Raising a lower bound one three-body moment at a time: one S–O σ bond and two lone pairs of the molecule ClHOS (SMILES OSCl)

The molecule ClHOS (SMILES OSCl). Bond lengths in Å: O–S 1.63. We keep 6 electrons in 5 localized RHF/6-31G orbitals, and freeze the other 36. Filled in the mean field: 1 = σ(O–S), 2 = s(S), 3 = p(S). Empty: 4 = σ*(O–S), 5 = outer p(S). Outer orbitals lie beyond the valence shells.

Let a_p and b_p remove an up and a down electron from orbital p, and E_pq = a_p†a_q + b_p†b_q. Then H = Σ h_pq E_pq + ½ Σ (pq|rs) (E_pq E_rs − δ_qr E_ps) is defined by these rounded integrals, with h_pq = h_qp and (pq|rs) = (qp|rs) = (rs|pq). Any others are set to zero. That can drop small repulsion integrals, apart from their mean field, which we add to h. With that and the rounding, this H is only a model of the active space. Energies are in millihartree.
h11 = −3105, h22 = −2959, h33 = −2564, h44 = −2280, h55 = −1472, h12 = −226, h13 = 1, h14 = 148, h15 = −5, h24 = 118, h25 = −36, h35 = 404, h45 = 2
(11|11) = 711, (11|22) = 363, (11|33) = 379, (11|44) = 561, (11|55) = 299, (22|22) = 575, (22|33) = 484, (22|44) = 415, (22|55) = 366, (33|33) = 495, (33|44) = 398, (33|55) = 371, (44|44) = 508, (44|55) = 312, (55|55) = 321
(12|12) = 21, (13|13) = 16, (14|14) = 151, (15|15) = 5, (23|23) = 100, (24|24) = 61, (25|25) = 25, (34|34) = 23, (35|35) = 62, (45|45) = 8
(11|12) = 33, (11|14) = 118, (11|15) = 5, (11|24) = −76, (11|25) = 5, (11|35) = −67, (22|12) = −7, (22|14) = −87, (22|24) = 26, (22|25) = 13, (22|35) = −105, (33|12) = 16, (33|14) = −71, (33|24) = −11, (33|25) = 6, (33|35) = −100, (44|12) = 16, (44|14) = 52, (44|24) = −36, (44|25) = 7, (44|35) = −76, (55|12) = 9, (55|14) = −43, (55|23) = −12, (55|24) = −6, (55|25) = 6, (55|35) = −47
(12|14) = −12, (12|24) = −32, (12|35) = −9, (13|15) = −6, (13|23) = 16, (13|25) = −7, (13|34) = −18, (13|45) = 8, (14|24) = −16, (14|35) = 30, (15|23) = −10, (15|25) = 4, (15|34) = 8, (15|45) = −6, (23|25) = −34, (23|34) = −18, (23|45) = 13, (24|35) = 8, (25|34) = 9, (25|35) = −6, (25|45) = −6, (34|45) = −9

E₀ is the lowest energy of this finite-basis H for N↑ = 3 up and N↓ = 3 down electrons. Write u_p = a_p†a_p and d_p = b_p†b_p for the occupations. ⟨H⟩ is linear in the moments, the expectation values of normal-ordered products, which make up the reduced density matrices (RDMs). As H is real, we can take the state to be real, so that a product and its adjoint have the same moment. We also average every state over exchanging up and down, so that ⟨d1⟩ = ⟨u1⟩ and so on. Minimizing ⟨H⟩ over all values of the moments that meet a chosen set of necessary conditions is a semidefinite program, and gives a lower bound (the variational 2-RDM method, or bootstrap).

The N-representability conditions that we impose are:
- Sum rules: ⟨(N↑ − 3)X⟩ = ⟨(N↓ − 3)X⟩ = 0, where X is 1, a_p†a_q or b_p†b_q.
- Products of occupations have the moments of some probability distribution over determinants. Any other moment has the box bounds ±0.5.
- The square O†O has ⟨O†O⟩ ≥ 0 for every real combination O of the operators in a chosen basis, so that their moment matrix ⟨A†B⟩ is positive semidefinite. It has a block for each way of changing N↑ and N↓, up to exchanging them: a†a (with b†b and 1), a†b, aa, ba, a†a†, a†b†, a and a†. Complete blocks give the P (pair), Q (hole pair) and G (particle–hole) conditions.

This H is small enough to diagonalize, so we do that first. To make a trial state, we take the main kets of the exact lowest state, and optimize and round their amplitudes. This trial state, which we don't normalize, gives an upper bound. In its kets, pq creates the singlet pair a_p†b_q† + a_q†b_p†, and pp creates a_p†b_p†.
ψ = 200|11 22 33⟩ − 19|22 33 44⟩ − 9|11 22 55⟩ − 8|11 33 44⟩ − 5|12 33 44⟩ − 4|11 22 44⟩ − 3|14 22 35⟩ − 2|11 33 55⟩ + |11 23 45⟩ − |14 22 33⟩ − |15 22 34⟩ + |22 44 55⟩
Its energy is U ≈ −10867.735, and its correlation energy, counted from its first ket, is 23. The orbitals hold 1.98, 2.00, 1.99, 0.03 and 0.01 electrons, each rounded separately. By the gap we mean U minus the lower bound, and by a gain or loss a rise or fall of the lower bound.

Let T be a product that moves one or two electrons, and let Π project on a pattern of occupations of some spin orbitals that T leaves alone, its spectators. The Cauchy–Schwarz inequality gives |⟨ΠT⟩| ≤ √(⟨ΠT†T⟩⟨ΠTT†⟩), which is the condition from a 2×2 moment matrix. For T = a1†a2, say, T†T = u2(1 − u1) and TT† = u1(1 − u2). So the right side has the probabilities of the determinants that ΠT acts on and leads to, and our distribution gives both. With one spectator for a T that moves two electrons, or two for a T that moves one, the left sides for all the patterns share a single new three-body moment z: the average of T times the spectators' occupations. Each confines z to an interval, and if the intervals don't meet, the minimizer is ruled out.

We start with these operators in the basis:
Complete blocks: a†a, a†b
The bound is then −10874.13.

At each step we add one three-body moment with its inequalities. A candidate's conflict is the highest lower end of its intervals minus the lowest upper end, which is never positive in a true state. We work it out for every new moment whose patterns can all occur. Where it is positive, we shortlist the moments with the largest conflicts, the best by a cheap score that uses ψ, and a few at random. We try each candidate by solving again, and keep the best. Those that we show or work through are picked afterwards: the winner, and a random sample of the others. Choices are made before rounding, and ties or very near ties are broken arbitrarily. Gains, losses and computed bounds follow from the rounded gaps, so a very small gain or loss shows as zero. Moments, matrix entries, weights and other diagnostics are each rounded from unrounded values, so they can disagree in the last digits, or show as zero when small. Numbers are computed in floating point unless they are called proved. Proved bounds are rounded outwards, and the windows between them come from the printed numbers, as do percentages. By the minimizer we mean the optimal moments, taken near their analytic centre if they aren't unique.

Step 1. The gap is 6.39. We try 15 candidates, and show 9.
The off-diagonal moments that lower the minimizer's energy most, relative to ψ, are ⟨a2†b2†b4a4⟩ = −0.070 (−0.039 in ψ; coefficient 122 in ⟨H⟩, counting every term with this moment), ⟨d3a3†a5⟩ = 0.009 (0.000 in ψ; coefficient −400 in ⟨H⟩), ⟨d2a3†a5⟩ = 0.008 (0.000 in ψ; coefficient −420 in ⟨H⟩) and ⟨a2†a4⟩ = −0.007 (0.000 in ψ; coefficient 472 in ⟨H⟩).
The minimizer's likeliest determinants, leaving out mirror images, have these probabilities (and in ψ): u1u2u3d1d2d3 0.98 (0.98), u2u3u4d2d3d4 0.0058 (0.0089), u1u3u4d2d3d4 0.0030 (0.0006), u1u4u5d2d4d5 0.0019 (0.0000), u1u2u5d1d2d5 0.0006 (0.0020).
(a) Take T = a1†b1†b4a4 and z = ⟨u3T⟩. The minimizer has ⟨T⟩ = −0.102 (−0.094 in ψ; coefficient 302 in ⟨H⟩).
For u3 = 1, |z| ≤ √(0.00581 × 0.98) = 0.075.
For u3 = 0, |⟨T⟩ − z| ≤ √(0 × 0.00074) = 0.000, so −0.102 ≤ z ≤ −0.102.
The conflict is 0.027, and adding z gains 1.75.
(b) Take T = a1†b3†b5a4 and z = ⟨d2T⟩. The minimizer has ⟨T⟩ = −0.0105 (−0.015 in ψ; coefficient 120 in ⟨H⟩).
For d2 = 1, |z| ≤ √(0.0000068 × 0.98) = 0.0026.
For d2 = 0, |⟨T⟩ − z| ≤ √(0.0021 × 0.0000068) = 0.0001, so −0.0106 ≤ z ≤ −0.0104.
The conflict is 0.0078, and adding z gains 0.00.
Other candidates:
T | spectators | conflict | gain
a1†b1†b4a4 | u2 | 0.026 | 1.87
a1†b1†b5a5 | u4 | 0.039 | 0.20
a2†b2†b4a4 | u1 | 0.057 | 1.80
a2†b2†b4a4 | u3 | 0.060 | 1.36
a2†b2†b4a4 | u5 | 0.069 | 1.97
a3†b3†b4a4 | u5 | 0.065 | 1.37
a3†b3†b5a5 | u4 | 0.036 | 1.15
We keep T = a2†b2†b4a4 with spectator u5.

Step 2. The gap is 4.42. We try 15 candidates, and show 11.
(a) Take T = a1†a4 and z = ⟨d1d2T⟩. The minimizer has ⟨T⟩ = −0.00457 (−0.00446 in ψ; coefficient 592 in ⟨H⟩), ⟨d1T⟩ = −0.00585 (−0.0049 in ψ; coefficient 472 in ⟨H⟩) and ⟨d2T⟩ = −0.00408 (−0.0045 in ψ; coefficient −348 in ⟨H⟩).
For d1 = 1 and d2 = 1, |z| ≤ √(0.002411 × 0.9825) = 0.04867.
For d1 = 1 and d2 = 0, |⟨d1T⟩ − z| ≤ √(0.00156 × 0.000067) = 0.00032, so −0.00617 ≤ z ≤ −0.00553.
For d1 = 0 and d2 = 1, |⟨d2T⟩ − z| ≤ √(0.00719 × 0.000197) = 0.00119, so −0.00527 ≤ z ≤ −0.00289.
For d1 = 0 and d2 = 0, |⟨T⟩ − ⟨d1T⟩ − ⟨d2T⟩ + z| ≤ √(0 × 0) = 0.00000, so −0.00536 ≤ z ≤ −0.00536.
The conflict is 0.00026, and adding z gains 0.01.
(b) Take T = a1†a5 and z = ⟨d1d4T⟩. The minimizer has ⟨T⟩ = −0.00057 (0.0000 in ψ; coefficient −20 in ⟨H⟩), ⟨d1T⟩ = −0.00065 (0.0000 in ψ; coefficient 20 in ⟨H⟩) and ⟨d4T⟩ = 0.00007 (0.00000 in ψ; coefficient 0 in ⟨H⟩).
For d1 = 1 and d4 = 1, |z| ≤ √(0.001696 × 0.00224) = 0.00195.
For d1 = 1 and d4 = 0, |⟨d1T⟩ − z| ≤ √(0.000000000006 × 0.98) = 0.00000, so −0.00065 ≤ z ≤ −0.00065.
For d1 = 0 and d4 = 1, |⟨d4T⟩ − z| ≤ √(0.000000000007 × 0.0024) = 0.00000, so 0.00007 ≤ z ≤ 0.00007.
For d1 = 0 and d4 = 0, |⟨T⟩ − ⟨d1T⟩ − ⟨d4T⟩ + z| ≤ √(0 × 0) = 0.00000, so −0.00001 ≤ z ≤ −0.00001.
The conflict is 0.00072, and adding z gains 0.00.
Other candidates:
T | spectators | conflict | gain
a1†b1†b4a4 | u5 | 0.015 | 0.57
a1†b1†b5a5 | u3 | 0.034 | 0.16
a1†b1†b5a5 | u4 | 0.034 | 0.18
a2†b2†b5a5 | u1 | 0.038 | 0.80
a2†b2†b5a5 | u3 | 0.038 | 0.86
a2†b2†b5a5 | u4 | 0.038 | 0.96
a3†b3†b4a4 | u1 | 0.031 | 0.76
a3†b3†b4a4 | u2 | 0.028 | 0.45
a3†b3†b4a4 | u5 | 0.057 | 1.32
We keep T = a3†b3†b4a4 with spectator u5.

Step 3. The gap is 3.10. We try 17 candidates, and show 7.
Off the diagonal, the energy is lowered most by ⟨d2a3†a5⟩ = 0.007 (0.000 in ψ; coefficient −420 in ⟨H⟩), ⟨d3a3†a5⟩ = 0.008 (0.000 in ψ; coefficient −400 in ⟨H⟩), ⟨a2†a4⟩ = −0.005 (0.000 in ψ; coefficient 472 in ⟨H⟩) and ⟨u2a3†a5⟩ = 0.007 (0.000 in ψ; coefficient −284 in ⟨H⟩).
Take T = a1†b4†b5a5 and z = ⟨u3T⟩. The minimizer has ⟨T⟩ = 0.00084 (0.0000 in ψ; coefficient −24 in ⟨H⟩).
For u3 = 1, |z| ≤ √(0.000028 × 0.00204) = 0.00024.
For u3 = 0, |⟨T⟩ − z| ≤ √(0 × 0) = 0.00000, so 0.00084 ≤ z ≤ 0.00084.
The conflict is 0.00060, and adding z gains 0.00.
Other candidates:
T | spectators | conflict | gain
a3†a5 | d3, d4 | 0.0068 | 0.00
a1†b1†b4a4 | u5 | 0.0089 | 0.45
a2†b2†b5a5 | u4 | 0.031 | 0.44
a3†b3†b5a5 | u2 | 0.017 | 0.45
a3†b3†b5a5 | u4 | 0.024 | 0.55
a2†b4†b3a3 | u1 | 0.0014 | 0.06
We keep T = a3†b3†b5a5 with spectator u4.

Step 4. The gap is 2.550. We try 16 candidates, and show 8.
The minimizer's likeliest determinants, leaving out mirror images, have these probabilities (and in ψ): u1u2u3d1d2d3 0.98 (0.98), u2u3u4d2d3d4 0.0085 (0.0089), u1u2u5d1d2d5 0.0023 (0.0020), u1u3u4d1d3d4 0.0013 (0.0016), u1u3u4d2d3d4 0.0007 (0.0006), u1u3u4d3d4d5 0.0006 (0.0000), u1u2u4d1d2d4 0.0005 (0.0004).
(a) Take T = a3†a5 and z = ⟨u4d5T⟩. The minimizer has ⟨T⟩ = 0.0089 (0.000 in ψ; coefficient 1616 in ⟨H⟩), ⟨u4T⟩ = 0.0002 (0.00005 in ψ; coefficient −268 in ⟨H⟩) and ⟨d5T⟩ = −0.0006 (0.0000 in ψ; coefficient −188 in ⟨H⟩).
For u4 = 1 and d5 = 1, |z| ≤ √(0.00050 × 0.00074) = 0.0006.
For u4 = 1 and d5 = 0, |⟨u4T⟩ − z| ≤ √(0.00044 × 0.0117) = 0.0023, so −0.0021 ≤ z ≤ 0.0025.
For u4 = 0 and d5 = 1, |⟨d5T⟩ − z| ≤ √(0.0023 × 0.00000053) = 0.0000, so −0.0006 ≤ z ≤ −0.0006.
For u4 = 0 and d5 = 0, |⟨T⟩ − ⟨u4T⟩ − ⟨d5T⟩ + z| ≤ √(0 × 0.98) = 0.0000, so −0.0093 ≤ z ≤ −0.0093.
The conflict is 0.0087, and adding z gains 0.005.
(b) Take T = a2†b2†b5a5 and z = ⟨u4T⟩. The minimizer has ⟨T⟩ = −0.028 (−0.010 in ψ; coefficient 50 in ⟨H⟩).
For u4 = 1, |z| ≤ √(0 × 0.010) = 0.000.
For u4 = 0, |⟨T⟩ − z| ≤ √(0 × 0.98) = 0.000, so −0.028 ≤ z ≤ −0.028.
The conflict is 0.028, and adding z gains 0.425.
Other candidates:
T | spectators | conflict | gain
a3†a5 | u4, d3 | 0.0087 | 0.005
a3†a5 | d4, d5 | 0.0087 | 0.022
a1†a3†a5a4 | d4 | 0.015 | 0.046
a1†b3†b5a4 | d4 | 0.018 | 0.042
a2†b3†b4a4 | d5 | 0.0010 | 0.000
a1†b4†b3a5 | u3 | 0.00056 | 0.025
We keep T = a2†b2†b5a5 with spectator u4.

Step 5. The gap is 2.125. We try 18 candidates, and show 10.
(a) Take T = a1†b1†b4a4 and z = ⟨u5T⟩. The minimizer has ⟨T⟩ = −0.0980 (−0.094 in ψ; coefficient 302 in ⟨H⟩).
For u5 = 1, |z| ≤ √(0.00027 × 0.0024) = 0.0008.
For u5 = 0, |⟨T⟩ − z| ≤ √(0.008284 × 0.982) = 0.0902, so −0.1882 ≤ z ≤ −0.0078.
The conflict is 0.0070, and adding z gains 0.263.
(b) Take T = a1†b3†b4a5 and z = ⟨u4T⟩. The minimizer has ⟨T⟩ = −0.0090 (−0.005 in ψ; coefficient 32 in ⟨H⟩).
For u4 = 1, |z| ≤ √(0.00072 × 0) = 0.0000.
For u4 = 0, |⟨T⟩ − z| ≤ √(0 × 0.98) = 0.0000, so −0.0090 ≤ z ≤ −0.0090.
The conflict is 0.0090, and adding z gains 0.055.
Other candidates:
T | spectators | conflict | gain
a2†a4 | d2, d4 | 0.0060 | 0.136
a3†a5 | d3, d4 | 0.0080 | 0.019
a1†a3†a5a4 | d3 | 0.0085 | 0.027
a1†a3†a5a4 | d4 | 0.015 | 0.008
a1†b1†b4a4 | u3 | 0.0067 | 0.250
a1†b3†b5a4 | d4 | 0.012 | 0.008
a1†b4†b2a2 | d3 | 0.0013 | 0.094
a1†b5†b3a2 | u5 | 0.00054 | 0.006
We keep T = a1†b1†b4a4 with spectator u5.

Step 6. The gap is 1.862. We try 19 candidates, and show 7.
(a) Take T = a2†a4 and z = ⟨d2d4T⟩. The minimizer has ⟨T⟩ = −0.0051 (0.000 in ψ; coefficient 472 in ⟨H⟩), ⟨d2T⟩ = −0.0058 (0.000 in ψ; coefficient 104 in ⟨H⟩) and ⟨d4T⟩ = 0.0001 (−0.00012 in ψ; coefficient −144 in ⟨H⟩).
For d2 = 1 and d4 = 1, |z| ≤ √(0.0010 × 0.00026) = 0.0005.
For d2 = 1 and d4 = 0, |⟨d2T⟩ − z| ≤ √(0 × 0.98) = 0.0000, so −0.0058 ≤ z ≤ −0.0058.
For d2 = 0 and d4 = 1, |⟨d4T⟩ − z| ≤ √(0.0020 × 0) = 0.0000, so 0.0001 ≤ z ≤ 0.0001.
For d2 = 0 and d4 = 0, |⟨T⟩ − ⟨d2T⟩ − ⟨d4T⟩ + z| ≤ √(0 × 0) = 0.0000, so −0.0006 ≤ z ≤ −0.0006.
The conflict is 0.0059, and adding z gains 0.058.
(b) Take T = a1†b1†b5a5 and z = ⟨u4T⟩. The minimizer has ⟨T⟩ = −0.0101 (0.000 in ψ; coefficient 10 in ⟨H⟩).
For u4 = 1, |z| ≤ √(0.000059 × 0.0025) = 0.0004.
For u4 = 0, |⟨T⟩ − z| ≤ √(0 × 0.98) = 0.0000, so −0.0101 ≤ z ≤ −0.0101.
The conflict is 0.0097, and adding z gains 0.039.
Other candidates:
T | spectators | conflict | gain
a2†a4 | u3, d4 | 0.0052 | 0.003
a3†a5 | d1, d3 | 0.0037 | 0.002
a3†a5 | d4, d5 | 0.0071 | 0.011
a1†b3†b4a5 | u4 | 0.0091 | 0.046
a2†b3†b4a5 | d5 | 0.0051 | 0.006
We keep T = a2†a4 with spectators d2 and d4.

Step 7. The gap is 1.804. We try 15 candidates, and show 7.
The minimizer's likeliest determinants, leaving out mirror images, have these probabilities (and in ψ): u1u2u3d1d2d3 0.98 (0.98), u2u3u4d2d3d4 0.0094 (0.0089), u1u2u5d1d2d5 0.0022 (0.0020), u1u3u4d1d3d4 0.0019 (0.0016), u1u3u4d2d3d4 0.0006 (0.0006), u1u2u4d1d2d4 0.0006 (0.0004), u1u2u4d2d4d5 0.0003 (0.0000).
(a) Take T = a1†a3†a5a4 and z = ⟨d3T⟩. The minimizer has ⟨T⟩ = −0.0136 (−0.010 in ψ; coefficient 88 in ⟨H⟩).
For d3 = 1, |z| ≤ √(0.0000677 × 0.98) = 0.0081.
For d3 = 0, |⟨T⟩ − z| ≤ √(0.00040 × 0.000071) = 0.0002, so −0.0138 ≤ z ≤ −0.0134.
The conflict is 0.0053, and adding z gains 0.013.
(b) Take T = a1†b3†b4a5 and z = ⟨u4T⟩. The minimizer has ⟨T⟩ = −0.0105 (−0.005 in ψ; coefficient 32 in ⟨H⟩).
For u4 = 1, |z| ≤ √(0.00037 × 0.00018) = 0.0003.
For u4 = 0, |⟨T⟩ − z| ≤ √(0 × 0.98) = 0.0000, so −0.0105 ≤ z ≤ −0.0105.
The conflict is 0.0102, and adding z gains 0.053.
Other candidates:
T | spectators | conflict | gain
a1†a4 | d3, d4 | 0.0060 | 0.003
a1†a3†a5a4 | d4 | 0.0047 | 0.003
a1†a4†a5a3 | d2 | 0.00048 | 0.044
a2†b3†b4a5 | u4 | 0.0061 | 0.008
a1†b4†b5a3 | u5 | 0.00039 | 0.038
We keep T = a1†b3†b4a5 with spectator u4.

Step 8. The gap is 1.751. We try 15 candidates, and show 11.
(a) Take T = a3†a5 and z = ⟨d3d4T⟩. The minimizer has ⟨T⟩ = 0.0070 (0.000 in ψ; coefficient 1616 in ⟨H⟩), ⟨d3T⟩ = 0.0075 (0.000 in ψ; coefficient −400 in ⟨H⟩) and ⟨d4T⟩ = 0.0002 (0.00007 in ψ; coefficient −304 in ⟨H⟩).
For d3 = 1 and d4 = 1, |z| ≤ √(0.00041 × 0.0126) = 0.0023.
For d3 = 1 and d4 = 0, |⟨d3T⟩ − z| ≤ √(0.0000185 × 0.98) = 0.0043, so 0.0032 ≤ z ≤ 0.0118.
For d3 = 0 and d4 = 1, |⟨d4T⟩ − z| ≤ √(0.00039 × 0.00024) = 0.0003, so −0.0001 ≤ z ≤ 0.0005.
For d3 = 0 and d4 = 0, |⟨T⟩ − ⟨d3T⟩ − ⟨d4T⟩ + z| ≤ √(0.0022 × 0.00012) = 0.0005, so 0.0002 ≤ z ≤ 0.0012.
The conflict is 0.0027, and adding z gains 0.002.
(b) Take T = a1†b4†b2a2 and z = ⟨d3T⟩. The minimizer has ⟨T⟩ = 0.00088 (−0.0002 in ψ; coefficient −128 in ⟨H⟩).
For d3 = 1, |z| ≤ √(0 × 0.0020) = 0.00000.
For d3 = 0, |⟨T⟩ − z| ≤ √(0.00027 × 0) = 0.00000, so 0.00088 ≤ z ≤ 0.00088.
The conflict is 0.00088, and adding z gains 0.018.
Other candidates:
T | spectators | conflict | gain
a1†a2 | d2, d4 | 0.00024 | 0.005
a1†a4 | d3, d4 | 0.0059 | 0.001
a1†a4 | d4, d5 | 0.0062 | 0.001
a2†a4 | u1, d3 | 0.00023 | 0.028
a3†a5 | d4, d5 | 0.0071 | 0.011
a1†b1†b5a5 | u4 | 0.011 | 0.042
a2†b3†b4a5 | u4 | 0.0070 | 0.012
a2†b3†b5a4 | d4 | 0.0062 | 0.001
a2†b3†b5a5 | u4 | 0.0054 | 0.007
We keep T = a1†b1†b5a5 with spectator u4.

Step 9. The gap is 1.709. We try 15 candidates, and show 10.
(a) Take T = a1†b3†b5a4 and z = ⟨d4T⟩. The minimizer has ⟨T⟩ = −0.0184 (−0.015 in ψ; coefficient 120 in ⟨H⟩).
For d4 = 1, |z| ≤ √(0.00024 × 0.00033) = 0.0003.
For d4 = 0, |⟨T⟩ − z| ≤ √(0.000153 × 0.983) = 0.0123, so −0.0307 ≤ z ≤ −0.0061.
The conflict is 0.0058, and adding z gains 0.021.
(b) Take T = a2†b3†b5a5 and z = ⟨u4T⟩. The minimizer has ⟨T⟩ = 0.0061 (0.000 in ψ; coefficient −24 in ⟨H⟩).
For u4 = 1, |z| ≤ √(0.00011 × 0.010) = 0.0010.
For u4 = 0, |⟨T⟩ − z| ≤ √(0 × 0.98) = 0.0000, so 0.0061 ≤ z ≤ 0.0061.
The conflict is 0.0051, and adding z gains 0.005.
Other candidates:
T | spectators | conflict | gain
a3†a5 | d3, d4 | 0.0034 | 0.002
a1†a3†a5a4 | d3 | 0.0031 | 0.005
a1†a3†a5a4 | d4 | 0.0076 | 0.003
a1†b2†b5a5 | d3 | 0.0026 | 0.001
a1†b2†b5a5 | d4 | 0.0065 | 0.008
a2†b3†b4a5 | u4 | 0.0069 | 0.011
a2†b3†b4a5 | d5 | 0.0069 | 0.011
a2†b3†b5a4 | d1 | 0.00088 | 0.000
We keep T = a1†b3†b5a4 with spectator d4.

Step 10. The gap is 1.688. We try 15 candidates, and show 7.
The minimizer's likeliest determinants, leaving out mirror images, have these probabilities (and in ψ): u1u2u3d1d2d3 0.98 (0.98), u2u3u4d2d3d4 0.0094 (0.0089), u1u2u5d1d2d5 0.0020 (0.0020), u1u3u4d1d3d4 0.0019 (0.0016), u1u2u4d1d2d4 0.0007 (0.0004), u1u3u4d2d3d4 0.0007 (0.0006), u1u2u5d2d3d4 0.0002 (0.0002).
Take T = a2†b3†b4a5 and z = ⟨d5T⟩. The minimizer has ⟨T⟩ = −0.0064 (−0.0049 in ψ; coefficient 36 in ⟨H⟩).
For d5 = 1, |z| ≤ √(0.000021 × 0.000050) = 0.0000.
For d5 = 0, |⟨T⟩ − z| ≤ √(0 × 0.98) = 0.0000, so −0.0064 ≤ z ≤ −0.0064.
The conflict is 0.0064, and adding z gains 0.008.
Other candidates:
T | spectators | conflict | gain
a1†a2 | d2, d3 | 0.00039 | 0.009
a3†a5 | d4, d5 | 0.0068 | 0.005
a1†b2†b5a5 | u4 | 0.0079 | 0.007
a2†b3†b4a5 | u1 | 0.0064 | 0.003
a2†b3†b4a5 | u4 | 0.0064 | 0.006
a1†b4†b3a3 | u2 | 0.0011 | 0.028
We keep T = a1†b4†b3a3 with spectator u2.

Step 11. The gap is 1.660. We try 14 candidates, and show 9.
(a) Take T = a2†a4 and z = ⟨u5d4T⟩. The minimizer has ⟨T⟩ = −0.0032 (−0.0001 in ψ; coefficient 472 in ⟨H⟩), ⟨u5T⟩ = 0.0000 (0.000000 in ψ; coefficient 0 in ⟨H⟩) and ⟨d4T⟩ = 0.0000 (−0.00012 in ψ; coefficient −144 in ⟨H⟩).
For u5 = 1 and d4 = 1, |z| ≤ √(0.00013 × 0.00046) = 0.0002.
For u5 = 1 and d4 = 0, |⟨u5T⟩ − z| ≤ √(0.00010 × 0.0021) = 0.0005, so −0.0005 ≤ z ≤ 0.0005.
For u5 = 0 and d4 = 1, |⟨d4T⟩ − z| ≤ √(0.0027 × 0.000012) = 0.0002, so −0.0002 ≤ z ≤ 0.0002.
For u5 = 0 and d4 = 0, |⟨T⟩ − ⟨u5T⟩ − ⟨d4T⟩ + z| ≤ √(0 × 0.98) = 0.0000, so 0.0032 ≤ z ≤ 0.0032.
The conflict is 0.0030, and adding z gains 0.000.
(b) Take T = a1†b2†b3a3 and z = ⟨u5T⟩. The minimizer has ⟨T⟩ = 0.00212 (−0.0005 in ψ; coefficient 64 in ⟨H⟩).
For u5 = 1, |z| ≤ √(0.000022 × 0.0022) = 0.00022.
For u5 = 0, |⟨T⟩ − z| ≤ √(0.000701 × 0.00087) = 0.00078, so 0.00134 ≤ z ≤ 0.00290.
The conflict is 0.00112, and adding z gains 0.056.
Other candidates:
T | spectators | conflict | gain
a1†a2 | u3, d4 | 0.00034 | 0.005
a1†a4 | d4, d5 | 0.0035 | 0.002
a2†a4 | d4, d5 | 0.0031 | 0.000
a3†a5 | d4, d5 | 0.0066 | 0.004
a1†a3†a5a4 | d4 | 0.0064 | 0.008
a2†b3†b4a5 | u1 | 0.0065 | 0.002
a2†b3†b4a5 | d5 | 0.0065 | 0.006
We keep T = a1†b2†b3a3 with spectator u5.

Step 12. The gap is 1.604. We try 16 candidates, and show 7.
(a) Take T = a1†a4 and z = ⟨d4d5T⟩. The minimizer has ⟨T⟩ = −0.0067 (−0.0045 in ψ; coefficient 592 in ⟨H⟩), ⟨d4T⟩ = 0.0007 (0.00047 in ψ; coefficient 208 in ⟨H⟩) and ⟨d5T⟩ = −0.0002 (0.00000 in ψ; coefficient −172 in ⟨H⟩).
For d4 = 1 and d5 = 1, |z| ≤ √(0.00010 × 0.000076) = 0.0001.
For d4 = 1 and d5 = 0, |⟨d4T⟩ − z| ≤ √(0.0103 × 0.00036) = 0.0019, so −0.0012 ≤ z ≤ 0.0026.
For d4 = 0 and d5 = 1, |⟨d5T⟩ − z| ≤ √(0.00034 × 0.0023) = 0.0009, so −0.0011 ≤ z ≤ 0.0007.
For d4 = 0 and d5 = 0, |⟨T⟩ − ⟨d4T⟩ − ⟨d5T⟩ + z| ≤ √(0.0000121 × 0.98) = 0.0034, so 0.0038 ≤ z ≤ 0.0106.
The conflict is 0.0037, and adding z gains 0.004.
(b) Take T = a2†b3†b5a5 and z = ⟨u3T⟩. The minimizer has ⟨T⟩ = 0.0062 (0.000 in ψ; coefficient −24 in ⟨H⟩).
For u3 = 1, |z| ≤ √(0 × 0.99) = 0.0000.
For u3 = 0, |⟨T⟩ − z| ≤ √(0.000095 × 0) = 0.0000, so 0.0062 ≤ z ≤ 0.0062.
The conflict is 0.0062, and adding z gains 0.004.
Other candidates:
T | spectators | conflict | gain
a1†a4 | d3, d4 | 0.0027 | 0.003
a2†a4 | d4, d5 | 0.0032 | 0.000
a1†a3†a5a4 | d3 | 0.0060 | 0.019
a2†b3†b4a5 | d1 | 0.0066 | 0.006
a1†b5†b3a4 | u3 | 0.0016 | 0.036
We keep T = a1†b5†b3a4 with spectator u3.

With 12 three-body moments, the bound is −10869.303 and the gap is 1.568. We stop here, because our limited search finds no candidate that gains much, though a wider one might. This is what each of the earlier moments is now worth:
T | spectators | gain when added | loss if removed now
a2†b2†b4a4 | u5 | 1.97 | 0.449
a3†b3†b4a4 | u5 | 1.32 | 0.307
a3†b3†b5a5 | u4 | 0.55 | 0.121
a2†b2†b5a5 | u4 | 0.425 | 0.402
a1†b1†b4a4 | u5 | 0.263 | 0.136
a2†a4 | d2, d4 | 0.058 | 0.044
a1†b3†b4a5 | u4 | 0.053 | 0.067
a1†b1†b5a5 | u4 | 0.042 | 0.045
a1†b3†b5a4 | d4 | 0.021 | 0.019
a1†b4†b3a3 | u2 | 0.028 | 0.041
a1†b2†b3a3 | u5 | 0.056 | 0.059
For comparison, complete P, Q and G conditions with our distribution over determinants but none of these inequalities would leave a gap of 0.731. Adding the T1 and T2 conditions as well, ⟨O†O + OO†⟩ ≥ 0 for every cubic O, would leave 0.249.

The sum-of-squares certificate for the conditions that we chose, rounded to rational numbers and verified in exact arithmetic, proves E₀ ≥ −10869.304.

With the trial state, we have proved −10869.304 ≤ E₀ ≤ −10867.735, a window of 1.569, or 6.8% of ψ's correlation energy. Our earlier diagonalization gave E₀ ≈ −10867.983, so the lower bound is off by 1.321 and the upper by 0.248.